He⁺ in a spherical cavity with a harmonic potential: hypervirial bounds

In atomic units, H = −½∇² − 2/r + 0.125r² acts in the 3D continuum region r < 2, with ψ = 0 at r = 2. Use moments of the density to locate E, the second level with ℓ = 1, and its force on the wall at r = R = 2, meaning −∂E/∂R at fixed potential. Levels are counted within that sector.

Bounds, including intermediate ones, are rounded outwards (lower ones down, upper ones up). Gaps come from the printed numbers.

With r = 2x and e = 8E, u = r × (radial function) obeys −u″ + Qu = eu, where Q = 2/x² − 8/x + 4x². Let ∫u² dx = 1 and w = u′(1)². For g(0) = 0, the commutator with g∂ + ∂g gives ⟨Dg⟩ = g(1)w, where Dg = ½g‴ + 2(e − Q)g′ − Q′g. So
  g = x: w = 2e + 8⟨1/x⟩ − 16⟨x²⟩
  g = x²: w = 4e⟨x⟩ − 4⟨1/x⟩ + 24 − 24⟨x³⟩
  g = x³: w = 6e⟨x²⟩ − 5 + 40⟨x⟩ − 32⟨x⁴⟩
  g = x⁴: w = 8e⟨x³⟩ + 56⟨x²⟩ − 40⟨x⁵⟩
  g = x⁵: w = 10e⟨x⁴⟩ + 14⟨x²⟩ + 72⟨x³⟩ − 48⟨x⁶⟩
  g = x⁶: w = 12e⟨x⁵⟩ + 40⟨x³⟩ + 88⟨x⁴⟩ − 56⟨x⁷⟩
  g = x⁷: w = 14e⟨x⁶⟩ + 81⟨x⁴⟩ + 104⟨x⁵⟩ − 64⟨x⁸⟩
  g = x⁸: w = 16e⟨x⁷⟩ + 140⟨x⁵⟩ + 120⟨x⁶⟩ − 72⟨x⁹⟩
If Dg > 0 inside and g(1) ≤ 0, the two sides have opposite signs, so no level has that e. Dg is linear in e, so checking two energies excludes all between. The windows below are placed knowing the levels, from local-energy bounds.

g = x + x² − 96x³ + 410x⁴ − 670x⁵ + 482x⁶ − 128x⁷ has g(1) = 0 and
  x·Dg = e(2x + 4x² − 576x³ + 3280x⁴ − 6700x⁵ + 5784x⁶ − 1792x⁷) + 4 + 504x − 3840x² + 13564x³ − 28984x⁴ + 35120x⁵ − 29712x⁶ + 32160x⁷ − 26992x⁸ + 8192x⁹.
At e = 17 that is 4 + 538x − 3772x² + 3772x³ + 26776x⁴ − 78780x⁵ + 68616x⁶ + 1696x⁷ − 26992x⁸ + 8192x⁹, which stays above 1.1 on 0 < x < 1, coming closest near x = 0.69.
At e = 20 that is 4 + 544x − 3760x² + 2044x³ + 36616x⁴ − 98880x⁵ + 85968x⁶ − 3680x⁷ − 26992x⁸ + 8192x⁹, which stays above 0.46 on 0 < x < 1, coming closest near x = 0.31.
This excludes 17 ≤ e ≤ 20.

g = x − 9x² + 126x³ − 1046x⁴ + 3870x⁵ − 7263x⁶ + 7298x⁷ − 3760x⁸ + 783x⁹ has g(1) = 0 and
  x·Dg = e(2x − 36x² + 756x³ − 8368x⁴ + 38700x⁵ − 87156x⁶ + 102172x⁷ − 60160x⁸ + 14094x⁹) + 44 − 846x + 5040x² − 4412x³ − 11664x⁴ − 52038x⁵ + 274432x⁶ − 464700x⁷ + 513216x⁸ − 467072x⁹ + 270720x¹⁰ − 62640x¹¹.
At e = 26 that is 44 − 794x + 4104x² + 15244x³ − 229232x⁴ + 954162x⁵ − 1991624x⁶ + 2191772x⁷ − 1050944x⁸ − 100628x⁹ + 270720x¹⁰ − 62640x¹¹, which stays above 2.9 on 0 < x < 1, coming closest near x = 0.62.
At e = 31 that is 44 − 784x + 3924x² + 19024x³ − 271072x⁴ + 1147662x⁵ − 2427404x⁶ + 2702632x⁷ − 1351744x⁸ − 30158x⁹ + 270720x¹⁰ − 62640x¹¹, which stays above 2.1 on 0 < x < 1, coming closest near x = 0.32.
This excludes 26 ≤ e ≤ 31.

Local-energy bounds show that the second level is the only one between e = 31 and 70, with the next Δ ≈ 56.7 higher. For each degree of g, linear programs extend chains of excluded windows inwards from those two values until the steps become small, each aimed part of the way to the known level and checked exactly. On what is left, any g with g(1) = 1 puts w between the extremes of Dg.
degree | new windows | e ≥ | e ≤ | gap/Δ | w ≥ | w ≤ | seconds
4 | 0 | 31 | 70 | 0.69 | – | – | 0.05
6 | 0 | 31 | 70 | 0.69 | – | – | 0.07
8 | 0 | 31 | 70 | 0.69 | – | – | 0.09
10 | 3 | 37 | 70 | 0.58 | – | – | 0.2
12 | 15 | 40.5 | 43.2 | 0.048 | 95.2 | 100.6 | 0.6
14 | 16 | 41.69 | 41.90 | 0.0037 | 97.60 | 98.02 | 0.8
16 | 16 | 41.7582 | 41.7643 | 1.1e-4 | 97.731 | 97.744 | 1
The best of these give 5.21977 ≤ E ≤ 5.22054, and the force w/(2R³) = w/16 lies between 6.10818 and 6.10900.

The eigenfunction has e ≈ 41.76, ⟨1/x⟩ ≈ 2.475, ⟨x⟩ ≈ 0.5369 and ⟨x²⟩ ≈ 0.3489 (uncertified), so the first relation reads w ≈ 83.52 + 19.80 − 5.58 ≈ 97.7.